A random-field ferromagnet on the Shastry–Sutherland lattice, repeating every 16 sites

The infinite Shastry–Sutherland lattice has sites (1,−2), (−2,−1), (2,1), (−1,2), repeated with periods (6,0) and (0,6), with metric R² = x² + y². Spins σ = ±1 have H = −Σ J σσ′ − Σ η σ, with bonds on the pairs at R² = 8 and those at 10. The couplings have periods (12,0) and (0,12). A cell's sites are a (1,−2), b (7,−2), c (−2,−1), d (4,−1), e (2,1), f (8,1), g (−1,2), h (5,2), i (1,4), j (7,4), k (−2,5), l (4,5), m (2,7), n (8,7), o (−1,8), p (5,8). Two letters name a bond, which may cross into the next cell. Unless listed, J = 1 and η = 0.

Sample 1: η = −1 on j, m; η = 1 on h; η = −2 on g; η = 2 on b, p; η = −3 on d; η = −4 on o; η = 4 on l; η = −5 on c, n; η = 5 on e, k.
Sample 2: η = −1 on f; η = 1 on h; η = −2 on j; η = −3 on a; η = 3 on l; η = −4 on o.
Sample 3: η = −1 on g, j; η = −4 on h; η = 4 on k.
Sample 4: η = 1 on i, n, p; η = −2 on g, l, o; η = 2 on e; η = 3 on c, f; η = 5 on j.

Bound each sample's ground-state energy per cell, E₀, over all configurations of the infinite lattice.

Per cell, E = −S + 2W, where S is the sum of the strengths |J| and |η|, and W is that sum over the broken (positive) terms. A path of bonds between opposite fields, written [a…b], must break a bond or an end's field. If such paths are weighted so that those through each term add to at most its strength, their total weight is at most W. Those tried here repeat no letter and have at most 6 terms.

Sample 1 has S = 80. Its shortest candidates have 3 terms ([bc], [bd], [bn], [de], [dh], [dp], [eg], [gk], [hj], [jk], [jl], [kn], [ko], [lm], [mp], [np]), and the best weights give W ≥ 12. Breaking eg, gk, kn, ko, np, b, d, j, m in every cell (a single letter is a field) would pay for these, but gives [cfh] no break. Allowing up to 4, 5 terms (69, 268 candidates) gives 17, 18.
The certificate puts weight 1 on [bn], [bc], [de], [dp], [gk], [jl], [kn], [ko], [mp], [cfh], [cge], [cae], [dhe], [gik], [kjn], [lpn], [lmao], [limo]. So E₀ ≥ −80 + 2·18 = −44.
Setting σ = −1 only on c, n, o breaks ac, ao, bc, bn, cf, cg, jn, kn, ko, mo, np, d, g, j, m, so W = 18 and E₀ = −44. The shortest paths proved 67% of W. A ground state can break terms with spare strength only at zero density, and here these are ad, bd, bf, bp, co, ei, fg, fj, hj, hl, no, c, e, n, o.

Sample 2 has S = 54. Its shortest candidates have 3 terms ([fh], [hj], [jl]), and the best weights give W ≥ 2. Breaking jl, h in every cell would pay for these, but gives [aml] no break. Allowing up to 4 terms (13 candidates) gives 4.
The certificate puts weight 1 on [fh], [jl], [jhl], [lmo]. So E₀ ≥ −54 + 2·4 = −46.
Setting σ = −1 on the whole cell breaks h, l, so W = 4 and E₀ = −46. The shortest paths proved 50% of W.

Sample 3 has S = 50. Its shortest candidates have 3 terms ([gk], [jk]), and the best weights give W ≥ 2. Breaking gk, jk in every cell would pay for these, but gives [gik] no break. Allowing up to 4, 5 terms (5, 18 candidates) gives 3, 4.
The certificate puts weight 1 on [gk], [hjk], [jnk], [heik]. So E₀ ≥ −50 + 2·4 = −42.
Setting σ = −1 on the whole cell breaks k, so W = 4 and E₀ = −42. The shortest paths proved 50% of W.

Sample 4 has S = 62. Its shortest candidates have 3 terms ([cg], [co], [eg], [fg], [gi], [il], [jl], [lp], [no]), and the best weights give W ≥ 6.
The certificate puts weight 1 on [co], [eg], [fg], [jl], [lp], [no]. So E₀ ≥ −62 + 2·6 = −50.
Setting σ = +1 on the whole cell breaks g, l, o, so W = 6 and E₀ = −50.

All this took 2 s.